Proving Temple's hypothesis for ¹A′, ³A′ and ³A″ in HeH₃³⁺ (T shape, R = 1.5 bohr)

Two electrons move in the continuum around fixed nuclei: He, H(2) and H(3) are each a distance R from H(1), with He and H(2) opposite and H(3) at right angles to them, where R = 1.5. In atomic units Ĥ = h₁ + h₂ + 1/r₁₂, with h = −∇²/2 − 1/r_H(1) − 2/r_He − 1/r_H(2) − 1/r_H(3). Energies omit the nuclear repulsion, 2·1/1.5 + 2/1.5 + 1/2.121 + 2/2.121 + 2/3 ≈ 4.748. The point group is Cs, with H(1) at (0.42, 0, 0), He at (−0.64, 1.06, 0), H(2) at (1.48, −1.06, 0) and H(3) at (−0.64, −1.06, 0). In each of the sectors ¹A′ (totally symmetric), ³A′ and ³A″ (transforming like z), the levels are E₀ ≤ E₁ ≤ …, with each multiplet counted once. How much repulsion must a bound on E₁ keep for Temple's inequality to bound E₀?

Bounds are rounded outwards (lower ones and ρ down, upper ones up). Gaps and widths come from the printed numbers, and the gaps are rounded up.

For a normalized ψ of K symmetrized correlated Gaussians, λ = ⟨Ĥ⟩ is an upper bound and r = (Ĥ − λ)ψ is the residual. If λ < ρ ≤ E₁, then (Ĥ − E₀)(Ĥ − ρ) ≥ 0, which gives Temple's E₀ ≥ λ − ‖r‖²/(ρ − λ). Even with half its kinetic energy, h is certified to stay above −6.2. So with T the electrons' kinetic energy and any s > 0, Ĥ + c ≥ (T + s)/2 for c = 12.4 + s/2. Dividing the product by Ĥ + c discounts the residual's short wavelengths, and gives the weighted bound E₀ ≥ λ − μ(ρ + c)/(ρ − λ) for a certified μ ≥ 2⟨r|(T + s)⁻¹|r⟩. Both norms are rounded up far enough to cover the rounding of λ.

The states of h below −0.66 are counted by the eigenvalues above 1 of its Birman–Schwinger kernel. Expanding that in 2024 Sturmians, with a bound on the rest, shows that eigenvalue number 28 is at most 0.978, so there are only 27: 18×a′ + 9×a″. Gaussian orbitals |i⟩ approximate those, and 7×a′ + 3×a″ more, marked °, allow for correlation. Bounds on their residuals prove h ≥ Σ eᵢ|i⟩⟨i| − 0.66(1 − P), where P projects on all 37. These are the main ones used below, with their radius about the centre of charge, their mean inverse distance from each kind of centre (which shows where they sit) and their e:

orbital | √⟨r²⟩ | ⟨1/r_H(1)⟩ | ⟨1/r_He⟩ | ⟨1/r_H(2)⟩ | ⟨1/r_H(3)⟩ | e
1a′ | 1.31 | 0.86 | 1.77 | 0.39 | 0.56 | −3.585
2a′ | 1.44 | 1.05 | 0.86 | 0.72 | 0.79 | −2.740
3a′ | 1.74 | 0.73 | 0.52 | 0.59 | 0.96 | −2.110
1a″ | 1.91 | 0.63 | 0.59 | 0.42 | 0.52 | −1.804
4a′ | 2.1 | 0.79 | 0.56 | 0.94 | 0.50 | −1.790
5a′ | 2.6 | 0.50 | 0.57 | 0.37 | 0.41 | −1.461
2a″ | 2.6 | 0.46 | 0.48 | 0.44 | 0.42 | −1.273
7a′ | 3.1 | 0.45 | 0.48 | 0.37 | 0.38 | −1.204
3a″ | 2.8 | 0.42 | 0.38 | 0.35 | 0.43 | −1.140
9a′ | 3.6 | 0.40 | 0.33 | 0.31 | 0.44 | −1.053
4a″ | 3.8 | 0.36 | 0.33 | 0.28 | 0.31 | −0.967
19a′° | 2.7 | 0.83 | 0.53 | 0.52 | 0.60 | −0.546
11a″° | 3.2 | 0.54 | 0.85 | 0.36 | 0.43 | −0.243
25a′° | 3.2 | 0.65 | 1.23 | 0.40 | 0.41 | −0.128

Without repulsion a configuration has its bare energy, the sum of its e. A state with an electron outside P is only known to lie above −3.585 − 0.66 = −4.245, a ceiling on every bound from these orbitals. Bazley's projection restores part of the repulsion: by Cauchy–Schwarz, 1/r₁₂ is at least the operator that is (Q r₁₂ Q)⁻¹ on a set Q of configurations and 0 elsewhere, so that replacement lowers every level. A bound is set either by an eigenvalue of the matrix inside Q or by something left outside. Q starts from the lowest two configurations. Each later step adds the lowest one outside if that holds the bound down, and otherwise the one that gains most at that step. The first few give a certificate: with their bare energies D on a diagonal and a rounded matrix M ≥ Q r₁₂ Q, completing squares in D + M⁻¹ − x leaves as many negative ones as there are eigenvalues below x. That is done with the exact M⁻¹ and shown rounded, without terms under 0.0005, and rounding M and x can leave it a little below the table's row for the same configurations. The conclusions use each table's last row, and not these short certificates. Each table also shows how far below λ the two bounds on E₀ fall with that ρ, rounded up.

¹A′ has 25·26/2 (a′⊗a′) + 12·13/2 (a″⊗a″) = 403 configurations. With K = 256 (64 s), λ = −6.223451, ‖r‖² = 0.0974, s = 2, c = 13.4 and μ = 1.80×10⁻⁵.

added to Q | its bare energy | ρ set by | ρ | ρ − λ | Temple gap | weighted gap
nothing |  | 1a′ 2a′ | −6.325 | −0.101549 | no bound | no bound
(1a′)² | −3.585 − 3.585 = −7.170 | 1a′ 2a′ | −6.325 | −0.101549 | no bound | no bound
1a′ 2a′ | −3.585 − 2.740 = −6.325 | 1a′ 3a′ | −5.695 | 0.528451 | 0.185 | 0.000263
1a′ 3a′ | −3.585 − 2.110 = −5.695 | Q's matrix | −5.651 | 0.572451 | 0.171 | 0.000244
1a′ 4a′ | −3.585 − 1.790 = −5.375 | Q's matrix | −5.633 | 0.590451 | 0.165 | 0.000237
1a′ 7a′ | −3.585 − 1.204 = −4.789 | Q's matrix | −5.628 | 0.595451 | 0.164 | 0.000235
1a′ 25a′° | −3.585 − 0.128 = −3.713 | Q's matrix | −5.623 | 0.600451 | 0.163 | 0.000234
all 403 |  | Q's matrix | −5.564 | 0.659451 | 0.148 | 0.000214

In this order it takes two configurations to lift ρ above λ. For the first three, with x = −5.652:

rows of M | rows of M⁻¹, to four decimals | diagonal of D + M⁻¹ − x
1.230  −0.321  −0.024 | 0.8565  0.1657  0.0140 | −0.6615
−0.321  1.664  −0.051 | 0.1657  0.6335  0.0176 | −0.0395
−0.024  −0.051  2.067 | 0.0140  0.0176  0.4844 | 0.4414

The quadratic form is about −0.661(v₁ − 0.250v₂ − 0.021v₃)² + 0.442(v₃ + 0.048v₂)² + 0.0009v₂². Outside Q nothing is below (2a′)² at −5.480, so E₁ ≥ −5.652, against the table's −5.651.

³A′ has 25·24/2 (a′⊗a′) + 12·11/2 (a″⊗a″) = 366 configurations. With K = 256 (63 s), λ = −5.802187, ‖r‖² = 0.109, s = 2, c = 13.4 and μ = 1.84×10⁻⁵.

added to Q | its bare energy | ρ set by | ρ | ρ − λ | Temple gap | weighted gap
nothing |  | 1a′ 3a′ | −5.695 | 0.107187 | 1.02 | 0.001323
1a′ 2a′ | −3.585 − 2.740 = −6.325 | 1a′ 3a′ | −5.695 | 0.107187 | 1.02 | 0.001323
1a′ 3a′ | −3.585 − 2.110 = −5.695 | 1a′ 4a′ | −5.375 | 0.427187 | 0.256 | 0.000346
1a′ 4a′ | −3.585 − 1.790 = −5.375 | Q's matrix | −5.250 | 0.552187 | 0.198 | 0.000272
1a′ 9a′ | −3.585 − 1.053 = −4.638 | Q's matrix | −5.245 | 0.557187 | 0.196 | 0.000270
3a′ 5a′ | −2.110 − 1.461 = −3.571 | Q's matrix | −5.241 | 0.561187 | 0.195 | 0.000268
1a′ 19a′° | −3.585 − 0.546 = −4.131 | Q's matrix | −5.238 | 0.564187 | 0.194 | 0.000267
all 366 |  | Q's matrix | −5.219 | 0.583187 | 0.187 | 0.000259

Dropping the repulsion already gives ρ > λ. For the first three, with x = −5.252:

rows of M | rows of M⁻¹, to four decimals | diagonal of D + M⁻¹ − x
2.14  −0.05  −0.42 | 0.4828  0.0045  0.0783 | −0.5902
−0.05  2.25  0.18 | 0.0045  0.4470  −0.0305 | 0.0040
−0.42  0.18  2.58 | 0.0783  −0.0305  0.4025 | 0.2795

The quadratic form is about −0.590(v₁ − 0.008v₂ − 0.133v₃)² + 0.290(v₃ − 0.103v₂)² + 0.0009v₂². Outside Q nothing is below 1a′ 5a′ at −5.046, so E₁ ≥ −5.252, against the table's −5.250.

³A″ has 25·12 (a′⊗a″) = 300 configurations. With K = 256 (100 s), λ = −4.881170, ‖r‖² = 0.0694, s = 5, c = 14.9 and μ = 3.14×10⁻⁵.

added to Q | its bare energy | ρ set by | ρ | ρ − λ | Temple gap | weighted gap
nothing |  | 1a′ 2a″ | −4.858 | 0.023170 | 3.00 | 0.013609
1a′ 1a″ | −3.585 − 1.804 = −5.389 | 1a′ 2a″ | −4.858 | 0.023170 | 3.00 | 0.013609
1a′ 2a″ | −3.585 − 1.273 = −4.858 | 1a′ 3a″ | −4.725 | 0.156170 | 0.445 | 0.002046
1a′ 3a″ | −3.585 − 1.140 = −4.725 | 1a′ 4a″ | −4.552 | 0.329170 | 0.211 | 0.000988
1a′ 4a″ | −3.585 − 0.967 = −4.552 | 2a′ 1a″ | −4.544 | 0.337170 | 0.206 | 0.000965
2a′ 1a″ | −2.740 − 1.804 = −4.544 | Q's matrix | −4.481 | 0.400170 | 0.174 | 0.000818
1a′ 11a″° | −3.585 − 0.243 = −3.828 | Q's matrix | −4.476 | 0.405170 | 0.172 | 0.000808
all 300 |  | Q's matrix | −4.458 | 0.423170 | 0.165 | 0.000775

Dropping the repulsion already gives ρ > λ. For the first three, with x = −4.483:

rows of M | rows of M⁻¹, to four decimals | diagonal of D + M⁻¹ − x
2.18  −0.31  −0.02 | 0.4662  0.0526  0.0037 | −0.4398
−0.31  2.75  −0.03 | 0.0526  0.3696  0.0041 | −0.0054
−0.02  −0.03  2.95 | 0.0037  0.0041  0.3390 | 0.0970

The quadratic form is about −0.440(v₁ − 0.120v₂ − 0.008v₃)² + 0.0971(v₃ + 0.047v₂)² + 0.0007v₂². Outside Q nothing is below 1a′ 4a″ at −4.552, so E₁ ≥ −4.552.

Below, E₀ is enclosed by λ and the smallest gap. Separate Ritz calculations bound E₁ from above. The width of E₀'s enclosure is given relative to the ionization energy (the ion's ground energy, from a separate trial function, less this level's upper bound: −3.581 + 6.223 = 2.642 for ¹A′, −3.581 + 5.802 = 2.221 for ³A′, −3.581 + 4.881 = 1.300 for ³A″).

sector | leading configurations of E₀ → E₁ (uncertified) | E₀ | width | E₁ | E₁ − E₀
¹A′ | (1a′)² (86%) → 1a′ 2a′ (77%) | [−6.223665, −6.223451] | 0.0081% | [−5.564, −5.506] | [0.659, 0.718]
³A′ | 1a′ 2a′ (98%) → 1a′ 3a′ (97%) | [−5.802446, −5.802187] | 0.012% | [−5.219, −5.200] | [0.583, 0.603]
³A″ | 1a′ 1a″ (95%) → 1a′ 2a″ (90%) | [−4.881945, −4.881170] | 0.060% | [−4.458, −4.441] | [0.423, 0.441]

The second Ritz value of ψ's Gaussians, −5.189 in ³A′ and −4.433 in ³A″, is above E₁ and would be a false ρ. The lowest triplet is ³A′, as the same methods give ³A″ ≥ −4.881945.